Hydrogen in a spherical cavity with a screening cloud and a Robin wall: Temple and Lehmann bounds

In atomic units, H = −½∇² − 1/r + 0.5 − (1/54)r² acts in the 3D continuum region r < 3, with ∂ψ/∂r = −ψ at r = 3. The terms after the first two are the potential of a uniform cloud of charge −1 that fills the ball. Enclose E, the second level with ℓ = 0. Levels are counted within that sector.

Bounds, including intermediate ones, are rounded outwards (lower ones down, upper ones up). Gaps and percentages come from the printed numbers.

If E < ρ ≤ E₃, the third level, then (H − E)(H − ρ) ≥ 0. That gives Temple's E ≥ ⟨H⟩ − variance/(ρ − ⟨H⟩) whenever ⟨H⟩ < ρ. A polynomial with two nodes whose local energy Hψ/ψ is proved to exceed 2.95 shows that E₃ does too. Rounding down, take ρ = 2.9.

Put r = 3x and write the radial function as f(x). On 0 < x < 1,
  Hf = [−x f″ − 2f′ − (6 − 9x + 3x³)f]/(18x).
The measure is x² dx, and f needs f′(1) = −3f(1). The first three basis functions are
  f₁ = 4 − 3x,  Hf₁ = −1/x + 3 − (3/2)x − (2/3)x² + ½x³
  f₂ = 5x − 4x²,  Hf₂ = −(5/9)/x − 1/3 + (23/6)x − 2x² − (5/6)x³ + (2/3)x⁴
  f₃ = 6x² − 5x³,  Hf₃ = −2 + (4/3)x + (14/3)x² − (5/2)x³ − x⁴ + (5/6)x⁵
i, j | ⟨fᵢ, fⱼ⟩ | ⟨fᵢ, Hfⱼ⟩ | ⟨Hfᵢ, Hfⱼ⟩
1, 1 | 17/15 | 29/420 | 101/630
1, 2 | 4/5 | 73/630 | 3581/22680
2, 2 | 13/21 | 221/1260 | 8027/41580
1, 3 | 64/105 | 41/360 | 643/5940
2, 3 | 1/2 | 1361/7560 | 1691/9240
3, 3 | 53/126 | 5527/27720 | 381413/1621620

The 2×2 secular equation 97776ε² − 89112ε − 2089 = 0 has roots −0.022868 and 0.93426 (rounded up), so E ≤ 0.93426. Lehmann's vector, which maximizes the Temple bound, is near
  f = 5f₁ − 8f₂ = 20 − 55x + 32x²,
  Hf = −(5/9)/x + 53/3 − (229/6)x + (38/3)x² + (55/6)x³ − (16/3)x⁴,
with ⟨H⟩ = 4639/4980 ≈ 0.9315 and variance 0.07643. Subtracting 0.07643/1.969 ≈ 0.0388 gives E ≥ 0.8927.
The 3×3 secular equation 1073952ε³ − 4202568ε² + 2783632ε + 125065 = 0 has roots −0.042209, 0.90422 and 3.0512 (rounded up), so E ≤ 0.90422. Lehmann's vector is near
  f = 9f₁ − 17f₂ + 4f₃ = 36 − 112x + 92x² − 20x³,
  Hf = (4/9)/x + 74/3 − (220/3)x + (140/3)x² + (26/3)x³ − (46/3)x⁴ + (10/3)x⁵,
with ⟨H⟩ = 40187/44286 ≈ 0.907443 and variance 0.013339. Subtracting 0.013339/1.9926 ≈ 0.006694 gives E ≥ 0.90074.

More polynomials close the gap, which is given relative to Δ = E₃ − E ≈ 2.05:
functions | Ritz upper | Temple with Ritz's vector | Lehmann lower | gap/Δ | seconds
2 | 0.935 | 0.892 | 0.893 | 0.020 | 0.002
3 | 0.9043 | 0.8996 | 0.9008 | 0.0017 | 0.003
4 | 0.903410 | 0.903233 | 0.903380 | 1.5e-5 | 0.004
5 | 0.903392059 | 0.903391928 | 0.903391989 | 3.4e-8 | 0.006

At ρ = 2.9, raising the lower bound from 0.9008 to 0.903391989 closes 74% of the 3-function gap.

Local-energy bounds on the lowest level at four values of ℓ:
ℓ | lower | upper
0 | −0.0439 | −0.0438
1 | 0.5429 | 0.5430
2 | 1.0646 | 1.0647
3 | 1.6829 | 1.6830
So E lies above the lowest levels of ℓ = 0 and 1, and below every level of ℓ = 2 and 3.